Bounds on the pair-binding energy of a star with 5 arms in the attractive Hubbard model

The six sites have one orbital each, and the five bonds are 1–2, 1–3, 1–4, 1–5 and 1–6. The Hamiltonian is H = −t Σ hᵢⱼ + Σ εᵢnᵢ + U Σ nᵢ↑nᵢ↓, where hᵢⱼ = Σσ (c†ᵢσ cⱼσ + h.c.) hops along a bond. Here t = 1 and U = −8, so energies are in units of t. The site energy εᵢ is −3 on sites 2, 3, 4, 5 and 6, and 0 elsewhere.

E(N) is the lowest energy of this finite lattice model with N electrons and any spin. We bound Δ = E(6) + E(4) − 2E(5).

Bounds are rounded outwards (lower ones down, upper ones up). Differences and percentages come from the printed numbers.

The one-electron levels are −4.1926, −3 (four times) and 1.1926, so five free electrons leave an open shell, with three in the four orbitals at −3.

energy | N = 4 | N = 5 | N = 6 | second difference
free electrons | −14.3852 | −17.3852 | −20.3852 | 0.0000
least interaction energy | −16 | −16 | −24 | −8
best determinant found (upper bounds) | −28.373 | −32.147 | −42.550 | −6.629
numerical eigenvector (upper bounds) | −28.428 | −32.246 | −42.602 | −6.538

The numerical eigenvectors have spins 0, 1/2 and 0. To prove Δ < 0, a lower bound on E(5) must exceed the mean of its neighbours' upper bounds, −35.515. For each N we minimize ⟨H⟩ over moments for which ⟨A†B⟩ is a positive semidefinite matrix and ⟨A†(Σnᵢ − N)⟩ = 0, averaging over the 120 permutations of the sites that preserve H, and verify the dual solution in interval arithmetic. For N = 5 every multiplet has a member with total Sᶻ = ½, so that is fixed too. At odd N, operators that lead to an impossible sector are set to annihilate the state. Rung 0 draws A and B from 1, cᵢσ, nᵢ, nᵢ↑nᵢ↓, cᵢ↑cᵢ↓ and the spins Sᵢ, and each later rung adds a family, all together with adjoints, spin-rotated images and i ↔ j.

rung | added | most moments | seconds | E(4) ≥ | E(5) ≥ | E(6) ≥ | Δ ≥ | Δ ≤
0 | – | 29 | 0.1 | −30.386 | −33.386 | −44.386 | −10.280 | −4.258
1 | nᵢ↓cᵢ↑ on the 6 sites | 39 | 0.1 | −28.589 | −32.488 | −42.758 | −6.855 | −6.054
2 | c†ⱼ↓cᵢ↑cᵢ↓ on the 5 bonds | 52 | 0.2 | −28.447 | −32.322 | −42.630 | −6.585 | −6.386
3 | nᵢcⱼ↑ on the 5 bonds | 65 | 0.2 | −28.433 | −32.276 | −42.609 | −6.550 | −6.478
4 | c†ᵢσ cⱼσ′ and cᵢσ cⱼσ′ on the 5 bonds | 74 | 0.3 | −28.433 | −32.274 | −42.609 | −6.550 | −6.482
5 | c†ₖ↓cᵢ↑cᵢ↓ on the 10 pairs i, k two bonds apart | 93 | 0.4 | −28.430 | −32.264 | −42.604 | −6.542 | −6.502

Rung 0 is the first to prove Δ < 0, so no chemical potential makes N = 5 the ground state. Moving one electron between two separate copies that hold 5 each lowers their total energy by 6.502 to 6.542. Rung 2 shows that the determinants' −6.629 is too low. The last brackets on the three energies are 0.002, 0.018 and 0.002 wide, which makes that on Δ 0.040 wide, or 0.61% of the trial states' |Δ|.

Rung 5 gives these bounds when it is told less about the sector. With only the mean number fixed, it admits an equal mixture of 4 and 6 electrons, so no list of operators could prove Δ < 0.

rung 5 with | E(4) ≥ | E(5) ≥ | E(6) ≥ | Δ ≥ | Δ ≤
no condition on Sᶻ | −28.430 | −35.520 | −42.604 | −6.542 | 0.010
only ⟨Σnᵢ⟩ = N | −28.430 | −35.520 | −42.605 | −6.543 | 0.010

These are some of the last rung's uncertified moments, with the symmetry-averaged trial states' in brackets.

moment | N = 4 | N = 5 | N = 6
⟨n₁⟩ | 0.062 (0.061) | 0.237 (0.235) | 0.075 (0.074)
⟨n₂⟩ | 0.788 (0.788) | 0.953 (0.953) | 1.185 (1.185)
Σ⟨nᵢ↑nᵢ↓⟩ | 1.952 (1.953) | 1.964 (1.964) | 2.939 (2.939)

Around other electron numbers, rung 5 gives:

N | E(N) ≥ | E(N) ≤ | Δ ≥ | trial Δ | Δ ≤
2 | −14.232 | −14.231 | – | – | –
3 | −18.256 | −18.232 | −6.198 | −6.195 | −6.147
4 | −28.430 | −28.428 | 6.336 | 6.378 | 6.382
5 | −32.264 | −32.246 | −6.542 | −6.538 | −6.502
6 | −42.604 | −42.602 | 6.722 | 6.746 | 6.750
7 | −46.218 | −46.212 | −6.941 | −6.937 | −6.925
8 | −56.761 | −56.759 | 7.175 | 7.185 | 7.189
9 | −60.125 | −60.121 | – | – | –